Ground state of 18 particles with the inverse-cube repulsion 1/r³ in a 2D quartic trap

18 identical classical particles move in 2 dimensions, each with the energy U = ρ⁴/4 at distance ρ from the centre. Each of the 153 pairs adds v = 1/r³, with r the straight-line distance. Enclose the lowest energy E₀ over all configurations.

Bounds, including the cost of any other n, are rounded outwards (lower ones down, upper ones up). Gaps come from the printed bounds.

The tangent in r² at r = 1.97 gives v ≥ 0.32699 − 0.050555r² (rounded outwards). As Σ_pairs r² ≤ 18 Σρ², each particle is left with U − 0.90999ρ² ≥ −0.82809, and E₀ ≥ 35.1. A regular 18-gon at ρ = 1.9 has the distances 0.66, 1.3, 1.9, 2.443, 2.911, 3.291, 3.571, 3.742, 3.8. Unrounded, they give v = 3.48, 0.456, 0.146, 0.0686, 0.0405, 0.0281, 0.0220, 0.0191, 0.0182, with U = 3.258, so E₀ ≤ 135.5.

The best of 600 numerical descents (one mirror line), with its particles grouped by ρ, and with distances and energies from the unrounded positions:
particles | ρ | azimuths φ (°) | nearest r | ΣU | Σv within
1 | 0.001 | – | 0.999 | 0 | 0
6 | 1 to 1.01 | 29 89 148 206 266 328 | 0.93 to 0.95 | 1.53 | 7.42
11 | 1.8 to 1.93 | 0 33 65 99 130 165 197 231 263 296 328 | 0.93 to 1.04 | 34.06 | 11.57
Pairs between rows add 5.91 (1 with 2), 1.68 (1 with 3), 20.87 (2 with 3). The total, verified and rounded up, gives E₀ ≤ 83.04.

Let K(x, x′) = Σ_m K_m(ρ, ρ′) cos m(φ − φ′). If each K_m is a positive semidefinite form in a few functions of ρ, then Σ_ij K, with i = j included, is a sum of squares. Subtracting it and sharing the one-body terms among the pairs gives E₀ ≥ 153 min [v − 2K(x, x′) + W(x) + W(x′)] with W = [U − K(x, x)]/17. With functions adapted to the trial configuration above, a semidefinite program picks K at sampled positions, and the minimum is then bounded rigorously on small cells, and far out by the growth of U. Its dual, the relaxed optimum, is a pair distribution that no configuration need have. The table gives its (uncertified) particle count and mean ρ in zones cut midway between the rows above. Gaps are relative to 18a|v′(a)| = 66.1, with a = 0.935 the median nearest distance.
functions for m = 0, 1, … | relaxed optimum | lower bound | gap | seconds
3 2 1 1 | 0.93 at 0.23, 5.68 at 1.08, 11.39 at 1.65 | 59.1 | 36% | 4.2
4 3 2 2 1 1 | 1.51 at 0.32, 2.16 at 0.9, 14.33 at 1.64 | 72.7 | 16% | 5.9
5 4 3 3 2 2 2 1 1 1 | 0.36 at 0.32, 5.48 at 0.87, 12.16 at 1.8 | 80.49 | 3.9% | 6.8
7 6 5 5 4 4 3 3 2 2 2 1 1 1 | 0.99 at 0.02, 5.91 at 1.01, 11.1 at 1.87 | 82.75 | 0.44% | 11
9 8 7 7 6 6 5 5 5 4 4 3 3 2 2 2 2 1 1 1 | 1 at ≈0, 5.86 at 1, 11.14 at 1.87 | 82.83 | 0.32% | 18

A harmonic costs nothing on a thin ring where its own sum vanishes. On the trial's largest row, the unrounded angles give Σ_ij cos m(φ − φ′) = 0.01, 0.0001, 7×10⁻⁵, 0.003, 0.09, 0.11, 0.004, 0.0002, 0.01, 0.71, 118.3, 1.16, 0.001, 0.004 for m = 1 to 14. Of the best kernel's gap of 0.21 (with shares from unrounded values), 16% is the trial's Σ_ij K, led by m = 5 (6%) and m = 6 (4%). Passing from sampled positions to whole cells loses 51%, and the rest is pairs above the minimum.

The number n of particles with ρ < 0.5 is 1 in the trial and 1 in the best kernel's relaxed optimum. Once n is fixed, pairs with two, one or no particles there can have separate minima. For n = 1 a new kernel gives 17 × 0.55181 + 136 × 0.54013 ≥ 82.83. One more kernel is made for n = 0 and one for n = 2 to 18 together (52 s in all), and each n takes the best bound from any kernel, the earlier ones included:
n | E, at least
0 | 83.62
1 | 82.83
2 | 83.72
3 | 84.67
4 to 18 | 85.59
Every ground state thus has n = 1, and any other n costs at least 0.58 more. In all, 82.83 ≤ E₀ ≤ 83.04, a gap of 0.32% against the tangent's 73%.